LiHe₆¹⁴⁺ as a centred hexagon, lowest π state: a lower bound from the local energy, built term by term

An electron moves around these fixed nuclei, with positions (x, y, z) in bohr:
  1: charge 3 at (0, 0, 0)
  2: charge 2 at (2, 0, 0)
  3: charge 2 at (1, 1.73, 0)
  4: charge 2 at (−1, 1.73, 0)
  5: charge 2 at (−2, 0, 0)
  6: charge 2 at (−1, −1.73, 0)
  7: charge 2 at (1, −1.73, 0)
E is the lowest level that is odd in z. In atomic units, without the constant repulsion between the nuclei, H = −∇²/2 + V, where V is the sum over the nuclei of −(charge)/(distance from the nucleus). The lowest such state is χ = z times a positive function, as it has no nodes beyond those that its symmetry forces. Since ∇²χ = 0, ∇²(χf) = χΔf, where Δf = ∇²f + 2∇χ·∇f/χ.
A variational calculation with many Gaussians gives E ≈ −6.538 (computed). The task is to prove a lower bound without a basis set.

Terms that are alike share a coefficient, and are written as sums:
  Σ is over all the nuclei
  Σ_A is over nucleus 1
  Σ_B is over nuclei 2, 3, 4, 5, 6 and 7
  Σ_K is over the pairs (1, 2), (1, 3), (1, 4), (1, 5), (1, 6) and (1, 7), 2.0 apart
  Σ_L is over the pairs (2, 3), (2, 7), (3, 4), (4, 5), (5, 6) and (6, 7), 2.0 apart
  Σ_T is over the triples (1, 2, 3), (1, 2, 7), (1, 3, 4), (1, 4, 5), (1, 5, 6) and (1, 6, 7)
Inside a sum, a, b and d are the electron's distances from the first, second and third nucleus. So |∇a| = 1 and Δa = 4/a, and c = ∇a·∇b is the cosine of the angle between the directions to the two nuclei. Also r² = x² + y² + z².

The local energy of φ = χ exp(−S) is
  W = Hφ/φ = V + ΔS/2 − |∇S|²/2.
For any state ψ of this symmetry, integration by parts gives ⟨ψ|H − W|ψ⟩ = ∫|∇ψ − ψ∇φ/φ|²/2 ≥ 0, so E ≥ inf W (Barta's inequality). Here S must be finite inside the region. It may have cusps, but no kink across a surface, which would add a delta function to W. W is concave in the coefficients of S, so optimizing them is a convex problem with one constraint for each configuration, and only a few constraints are active. Adding a multiple of f to S changes W at the rate Δf/2 − ∇S·∇f. It can raise the best bound by at most its coefficient times the sum of these rates, weighted by the active constraints' Lagrange multipliers. Limits are for ε → 0⁺. Where W diverges, the constraint is that its leading coefficient is not negative, and the rates are those of that coefficient. The rates use the printed coefficients. Multipliers and optimized values are only computed. The multipliers add up to 1, apart from those where W diverges, and negligible ones are left out. “Proved” means that W ≥ the bound was verified for all configurations by interval arithmetic on boxes, with 1/r as a coordinate far away, and with each pole bounded through its coefficient. Proved bounds are rounded down, and the gaps and their percentages come from the bounds and E as printed.

Start with S = α Σ_A(a) + β Σ_B(a), a product of orbitals on all the nuclei. W's poles at the nuclei must not be negative, so α ≥ 3/2 and β ≥ 1. But far away all the ∇a are parallel, so |∇S|² tends to at least 225/4, and the best bound is only −225/8. S needs each cusp only near its own nucleus.

Each new term comes from a scan of simple ones, with additive constants sized from the variational calculation. Every candidate in turn is added, with all the coefficients roughly optimized, and one is picked by how close its bound comes to the computed E, with a penalty for a long formula. The other candidates shown are sampled afterwards, favouring those that gain, but leaving out any that beat it or nearly tie. Pairs of the candidates shown are tried too, though some may be skipped. A pair is kept only if it looks clearly better than those tried that include the term picked and have no tiny coefficient. The search also tries dropping a term that it added earlier, or changing any additive constant in it. These tries are reported only when they are adopted.

Round 1. About 140 candidates are tried for a term γf, including these:
  f = Σ_K(b/(1 + a)), Δf = Σ_K(4/(b(1 + a)) − 4b/(a(1 + a)²) − 2c/(1 + a)² + 2b/(1 + a)³).
  f = Σ_A(1/(0.3 + a²)), Δf = Σ_A(8a²/(0.3 + a²)³ − 10/(0.3 + a²)²).
  f = Σ_B(a²/(1 + a)), Δf = Σ_B(10/(1 + a) − 8a/(1 + a)² + 2a²/(1 + a)³).
  f = ln(5 Σ_A(exp(−1.2a)) + Σ_B(exp(−1.2a))).
  f = Σ_T(ln(a² + b² + d²)).
With all the coefficients optimized again:
  f | best γ | bound
  Σ_K(b/(1 + a)) | −1.1 | −8.29
  Σ_A(1/(0.3 + a²)) | no gain (meaning under about 1% of what is left to gain)
  Σ_B(a²/(1 + a)) | −3.0 | −6.96
  ln(5 Σ_A(exp(−1.2a)) + Σ_B(exp(−1.2a))) | −1.3 | −6.61
  Σ_T(ln(a² + b² + d²)) | no gain
Keep ln(5 Σ_A(exp(−1.2a)) + Σ_B(exp(−1.2a))), so that S = α Σ_A(a) + β Σ_B(a) + γ ln(5 Σ_A(exp(−1.2a)) + Σ_B(exp(−1.2a))).
With γ = −1.3, β = 0.22 and α = 0.1, E ≥ −6.61 is proved, which leaves a gap of 0.072 to the computed E.
At the optimum, the active constraints are:
  (1) (0, 0.97, 0.86), 1.3 from nucleus 1: multiplier 1
  (2) (ε, 0, 0), on nucleus 1: εW → 2α − 2.16γ − 3 (to three digits), multiplier 0.18

Round 2. About 130 candidates are tried for a term δf, including these:
  f = ln(Σ(1/(2 + a²))), for which, with m for the sum, ∇m = Σ((−2a/(2 + a²)²)∇a), Δm = Σ(8a²/(2 + a²)³ − 10/(2 + a²)²) and Δf = Δm/m − |∇m|²/m².
  f = Σ_A(ln(1 + a²)), Δf = Σ_A(10/(1 + a²) − 4a²/(1 + a²)²).
  f = Σ_K((a − b)⁴), Δf = Σ_K(16(a − b)³/a − 16(a − b)³/b + 24(1 − c)(a − b)²).
  f = Σ_A(ln(3 + a²)), Δf = Σ_A(10/(3 + a²) − 4a²/(3 + a²)²).
  f = Σ_L(ln(3 + (a − b)²)), Δf = Σ_L(8(a − b)/(a(3 + (a − b)²)) − 8(a − b)/(b(3 + (a − b)²)) + 4(1 − c)/(3 + (a − b)²) + 8(a − b)²(c − 1)/(3 + (a − b)²)²).
  f = Σ_L(1/(a + b)), Δf = Σ_L(−4/(a(a + b)²) − 4/(b(a + b)²) + 4(1 + c)/(a + b)³).
With all the coefficients optimized again:
  f | rates at (1), (2) | weighted sum | best δ | bound
  ln(Σ(1/(2 + a²))) | 0.050, 0 | 0.05 | 0.64 | −6.574
  Σ_A(ln(1 + a²)) | −0.43, 0 | −0.43 | −0.078 | −6.573
  Σ_K((a − b)⁴) | 6.9, −380 | −62 | −0.00042 | −6.581
  Σ_A(ln(3 + a²)) | −0.13, 0 | −0.13 | −0.18 | −6.584
  Σ_L(ln(3 + (a − b)²)) | −0.33, 0 | −0.33 | −0.029 | −6.597
  Σ_L(1/(a + b)) | 0.032, 0 | 0.032 | 0.16 | −6.601
Keep Σ_A(ln(1 + a²)), so that S = α Σ_A(a) + β Σ_B(a) + γ ln(5 Σ_A(exp(−1.2a)) + Σ_B(exp(−1.2a))) + δ Σ_A(ln(1 + a²)).
With δ = −0.08, γ = −1.23, β = 0.24 and α = 0.173, E ≥ −6.574 is proved, which leaves a gap of 0.036.
At the optimum, the active constraints are:
  (1) (0, 0.9, 0.9), 1.3 from nucleus 1: multiplier 0.64
  (2) (0, 0, 0.7), 0.70 from nucleus 1: multiplier 0.3
  (3) (1.4, 2.4, 0), 0.78 from nucleus 3: multiplier 0.06
  (4) (ε, 0, 0), on nucleus 1: εW → 2α − 2.16γ − 3 (to three digits), multiplier 0.018

Round 3. About 120 candidates are tried for a term ηf, including these:
  f = Σ_K((a − b)³), Δf = Σ_K(−12a²/b + 48a + 12b²/a − 48b − 12ac + 12bc).
  f = ln(Σ(exp(−2a))), for which, with m for the sum, ∇m = Σ((−2 exp(−2a))∇a), Δm = Σ((4 − 8/a) exp(−2a)) and Δf = Δm/m − |∇m|²/m².
  f = Σ_B(1/(3 + a²)), Δf = Σ_B(8a²/(3 + a²)³ − 10/(3 + a²)²).
  f = Σ_A(a²/(3 + a)), Δf = Σ_A(10/(3 + a) − 8a/(3 + a)² + 2a²/(3 + a)³).
  f = Σ_K(ab/(0.3 + a + b)), Δf = Σ_K(4a/(b(0.3 + a + b)) + 4b/(a(0.3 + a + b)) + 2c/(0.3 + a + b) − 2a(3 + c)/(0.3 + a + b)² − 2b(3 + c)/(0.3 + a + b)² + 4ab(1 + c)/(0.3 + a + b)³).
  f = Σ_T(ln(a² + b² + d²)).
  f = Σ_B(1/(1 + a²)), Δf = Σ_B(8a²/(1 + a²)³ − 10/(1 + a²)²).
With all the coefficients optimized again:
  f | rates at (1), (2), (3), (4) | weighted sum | best η | bound
  Σ_K((a − b)³) | −7.1, −10, −20, 140 | −6.2 | −0.0015 | −6.571
  ln(Σ(exp(−2a))) | 0.78, −0.99, 0.72, −3.6 | 0.18 | 0.027 | −6.571
  Σ_B(1/(3 + a²)) | 0.025, 0.0019, 0.32, 0 | 0.036 | 0.23 | −6.569
  Σ_A(a²/(3 + a)) | −0.059, 0.52, −1.5, 0 | 0.028 | 0.34 | −6.569
  Σ_K(ab/(0.3 + a + b)) | −1.2, 2.4, −5.3, 10 | −0.19 | −0.030 | −6.572
  Σ_T(ln(a² + b² + d²)) | −0.65, 2.3, −7.3, 0 | −0.16 | −0.012 | −6.572
  Σ_B(1/(1 + a²)) | 0.13, 0.18, 0.83, 0 | 0.19 | 0.10 | −6.558
Keep Σ_B(1/(1 + a²)), so that S = α Σ_A(a) + β Σ_B(a) + γ ln(5 Σ_A(exp(−1.2a)) + Σ_B(exp(−1.2a))) + δ Σ_A(ln(1 + a²)) + η Σ_B(1/(1 + a²)).
With η = 0.104, δ = −0.1, γ = −1.36, β = 0.2637 and α = 0.034, E ≥ −6.56 is proved, which leaves a gap of 0.022.
At the optimum, the active constraints are:
  (1) (0, 0.97, 0.65), 1.2 from nucleus 1: multiplier 0.55
  (2) (0, 0.9, 1.2), 1.5 from nucleus 1: multiplier 0.25
  (3) (0, 0, 0.5), 0.50 from nucleus 1: multiplier 0.13
  (4) (1.6, 2.8, 0), 1.2 from nucleus 3: multiplier 0.07
  (5) (ε, 0, 0), on nucleus 1: εW → 2α − 2.16γ − 3 (to three digits), multiplier 0.0072

Round 4. About 110 candidates are tried for a term ζf, including these:
  f = ln(5 Σ_A(exp(−2a)) + Σ_B(exp(−2a))).
  f = Σ_K((a − b)²), Δf = Σ_K(20 − 8a/b − 8b/a − 4c).
  f = ln(2 Σ_A(exp(−3a)) + Σ_B(exp(−3a))).
  f = Σ_L((a − b)²/(a + b)²), Δf = Σ_L(8(a − b)/(a(a + b)²) − 8(a − b)/(b(a + b)²) + 4(1 − c)/(a + b)² − 8(a − b)²/(a(a + b)³) − 8(a − b)²/(b(a + b)³) + 12(1 + c)(a − b)²/(a + b)⁴).
  f = Σ_K(1/(3 + ab)), Δf = Σ_K(−4a/(b(3 + ab)²) − 4b/(a(3 + ab)²) − 2c/(3 + ab)² + 2a²/(3 + ab)³ + 2b²/(3 + ab)³ + 4abc/(3 + ab)³).
  f = Σ_L(ln(a + b)), Δf = Σ_L(4/(a(a + b)) + 4/(b(a + b)) − 2(1 + c)/(a + b)²).
  f = Σ_B(1/(0.3 + a²)), Δf = Σ_B(8a²/(0.3 + a²)³ − 10/(0.3 + a²)²).
The rates are left out, because not all their weighted sums are reliable.
With all the coefficients optimized again:
  f | best ζ | bound
  ln(5 Σ_A(exp(−2a)) + Σ_B(exp(−2a))) | 0.082 | −6.5536
  Σ_K((a − b)²) | −0.0037 | −6.5565
  ln(2 Σ_A(exp(−3a)) + Σ_B(exp(−3a))) | 0.015 | −6.5504
  Σ_L((a − b)²/(a + b)²) | 0.030 | −6.5566
  Σ_K(1/(3 + ab)) | −0.087 | −6.5569
  Σ_L(ln(a + b)) | 0.031 | −6.5565
  Σ_B(1/(0.3 + a²)) | 0.023 | −6.5564
Keep ln(2 Σ_A(exp(−3a)) + Σ_B(exp(−3a))), so that S = α Σ_A(a) + β Σ_B(a) + γ ln(5 Σ_A(exp(−1.2a)) + Σ_B(exp(−1.2a))) + δ Σ_A(ln(1 + a²)) + η Σ_B(1/(1 + a²)) + ζ ln(2 Σ_A(exp(−3a)) + Σ_B(exp(−3a))).
With ζ = 0.015, η = 0.11, δ = −0.09, γ = −1.403, β = 0.26 and α = 0.035, E ≥ −6.5508 is proved, which leaves a gap of 0.013.
At the optimum, the active constraints are:
  (1) (0, 0.8, 1.2), 1.4 from nucleus 1: multiplier 0.43
  (2) (0.59, 1.03, 0.55), 0.98 from nucleus 3: multiplier 0.29
  (3) (0, 0, 0.6), 0.60 from nucleus 1: multiplier 0.25
  (4) (1.6, 2.7, 0), 1.1 from nucleus 3: multiplier 0.03
  (5) (ε, 0, 0), on nucleus 1: εW → 2α − 2.16γ − 5.96ζ − 3 (to three digits), multiplier 0.0044

Round 5. About 100 candidates are tried for a term κf, including these:
  f = z²/(0.3 + r²)², Δf = 6/(0.3 + r²)² − 36z²/(0.3 + r²)³ + 24r²z²/(0.3 + r²)⁴.
  f = Σ_K(ln(0.3 + (a − b)²)), Δf = Σ_K(8(a − b)/(a(0.3 + (a − b)²)) − 8(a − b)/(b(0.3 + (a − b)²)) + 4(1 − c)/(0.3 + (a − b)²) + 8(a − b)²(c − 1)/(0.3 + (a − b)²)²).
  f = Σ_K((a − b)³).
  f = Σ_B(1/(3 + a²)).
  f = z²/(3 + r²)², Δf = 6/(3 + r²)² − 36z²/(3 + r²)³ + 24r²z²/(3 + r²)⁴.
  f = Σ_K(ln(a + b)), Δf = Σ_K(4/(a(a + b)) + 4/(b(a + b)) − 2(1 + c)/(a + b)²).
One more from the sample is left out, because its weighted sum of rates is unreliable.
With all the coefficients optimized again:
  f | rates at (1), (2), (3), (4), (5) | weighted sum | best κ | bound
  z²/(0.3 + r²)² | 0.21, 0.47, −7.0, 0.029, 0 | −1.5 | −0.0024 | −6.5475
  Σ_K(ln(0.3 + (a − b)²)) | 5.58, 0.350, −10.3, −3.14, −11.2 | −0.22 | no gain
  Σ_K((a − b)³) | −13, 5.7, 4.9, −12, 140 | −2.5 | −0.00032 | −6.5501
  Σ_B(1/(3 + a²)) | 0.20, −0.26, −0.050, 0.45, 0 | 0.012 | 0.087 | −6.5496
  z²/(3 + r²)² | −0.074, 0.067, −0.044, 0.018, 0 | −0.023 | −0.072 | −6.5494
  Σ_K(ln(a + b)) | −2.3, 0.33, 3.3, −4.1, 6.0 | −0.16 | −0.019 | −6.5488
Keep z²/(0.3 + r²)², so that S = α Σ_A(a) + β Σ_B(a) + γ ln(5 Σ_A(exp(−1.2a)) + Σ_B(exp(−1.2a))) + δ Σ_A(ln(1 + a²)) + η Σ_B(1/(1 + a²)) + ζ ln(2 Σ_A(exp(−3a)) + Σ_B(exp(−3a))) + κz²/(0.3 + r²)².
With κ = −0.0024, ζ = 0.018, η = 0.11, δ = −0.091, γ = −1.42, β = 0.2614 and α = 0.018, E ≥ −6.5478 is proved, which leaves a gap of 0.0098.

So far, S = 0.018 Σ_A(a) + 0.2614 Σ_B(a) − 1.42 ln(5 Σ_A(exp(−1.2a)) + Σ_B(exp(−1.2a))) − 0.091 Σ_A(ln(1 + a²)) + 0.11 Σ_B(1/(1 + a²)) + 0.018 ln(2 Σ_A(exp(−3a)) + Σ_B(exp(−3a))) − 0.0024z²/(0.3 + r²)²
gives E ≥ −6.5478. The gap is 0.15% of the binding energy, −E.

The search went further. Those steps are left out, as each gained little or was not proved, but they did lead to a better bound. The best one proved is E ≥ −6.5469, which leaves a gap of 0.0089, and comes from
  S = 0.0082 Σ_A(a) + 0.26717 Σ_B(a) − 1.4 ln(5 Σ_A(exp(−1.2a)) + Σ_B(exp(−1.2a))) − 0.107 Σ_A(ln(1 + a²)) + 0.11 Σ_B(1/(1 + a²)) + 0.014 ln(2 Σ_A(exp(−3a)) + Σ_B(exp(−3a))) − 0.003z²/(0.3 + r²)² + 0.01 Σ_K(a/(0.3 + b)).